Rydberg blockade on a 12-site patch of the square lattice, at detuning Δ = 1

12 atoms sit on a square grid of spacing 1 (dots are empty):
  .  .  1  2
  .  .  3  4
  5  6  7  8
  9 10 11 12
A radius of 2.1 blockades 35 pairs. No such pair may be doubly excited. In units of half the Rabi frequency, H = −Σ σˣᵢ − Δk on the allowed configurations, where k counts excited atoms and Δ = 1. Bound the lowest energy E₀.

Bounds, including those on Hψ/ψ, ⟨k⟩ and the cliques' levels, are rounded outwards (lower ones down, upper ones up). Widths come from the printed bounds.

Keeping the blockade only inside the cliques {1,2,3,4}, {5,6,9,10}, {7,8,11,12} enlarges the space, which can only lower the energy. Each clique is then a superatom whose drive grows as √size, with lowest level −(1 + √(1 + 4×4))/2 > −2.562, so E₀ ≥ −3×2.562 = −7.686.

Off-diagonal elements are ≤ 0, so E₀ ≥ min Hψ/ψ for any ψ > 0 (Barta). The N(k) configurations with k excitations leave at most F(k) atoms free to be excited. Take ψ = 0.64ᵏ. Then Hψ/ψ (last column) is lowest for an excited set that leaves the most free:
k | N | such a set | its free atoms | F | −k/0.64 − k − 0.64F ≥
0 | 1 | {} | {1…12} | 12 | −7.68
1 | 12 | {1} | {5,6,8…12} | 7 | −7.05
2 | 31 | {1,5} | {8,11,12} | 3 | −7.05
3 | 15 | {1,5,8} | {} | 0 | −7.69
So this ψ gives E₀ ≥ −7.69. From above, ψ = 0.65ᵏ weights the rows by N×0.4225ᵏ ≈ 1, 5.07, 5.53, 1.13. The unrounded weights give ⟨k⟩ ≥ 1.5336, so E₀ ≤ −(1 + 2/0.65)⟨k⟩ ≤ −6.25.

Now let ψ be any function of k. Barta gives E₀ ≥ −7.22 if every ratio r(k) = ψ(k+1)/ψ(k) has F(k)r(k) ≤ 7.22 − k − k/r(k−1). Rounding each down:
  r(0) = 7.22/12 → 0.601
  r(1) = (7.22 − 1 − 1/0.601)/7 → 0.65
  r(2) = (7.22 − 2 − 2/0.65)/3 → 0.714
and finally 7.22 − 3 − 3/0.714 ≈ 0.018 ≥ 0. This is a tridiagonal eigenproblem with squared off-diagonals (k+1)F(k) = 12, 14, 9. Rayleigh's upper bound replaces F(k) by its mean (k+1)N(k+1)/N(k), giving 12, 2²×31/12 ≈ 10.3, 3²×15/31 ≈ 4.35.

Barta's and Rayleigh's bounds, each optimized separately, with parameters counted after symmetry and widths relative to the 3.5615 that driving provably gains below −3:
  ψ(k), from the two tridiagonal eigenvalues (3 parameters): [−7.2133, −6.3247], 25%
  a factor per excited atom (7 parameters): [−7.6502, −6.5134], 32%
  × a function of k (9 parameters): [−7.0389, −6.5293], 14%
  × a factor per free atom (16 parameters): [−6.6414, −6.5597], 2.3%
  × pair factors at distance 2 in the blockade graph (25 parameters): [−6.5914, −6.5610], 0.85%
  eigenvector (all 59 configurations): [−6.5616, −6.5615]

Elsewhere ψ(k) gives [−2.41, −2.28] at Δ = −4, [−5.62, −4.95] at Δ = 0, [−9.20, −8.18] at Δ = 2 and [−60.45, −60.21] at Δ = 20. For large Δ the ends approach −3Δ − 9/Δ and −3Δ − 4.35/Δ.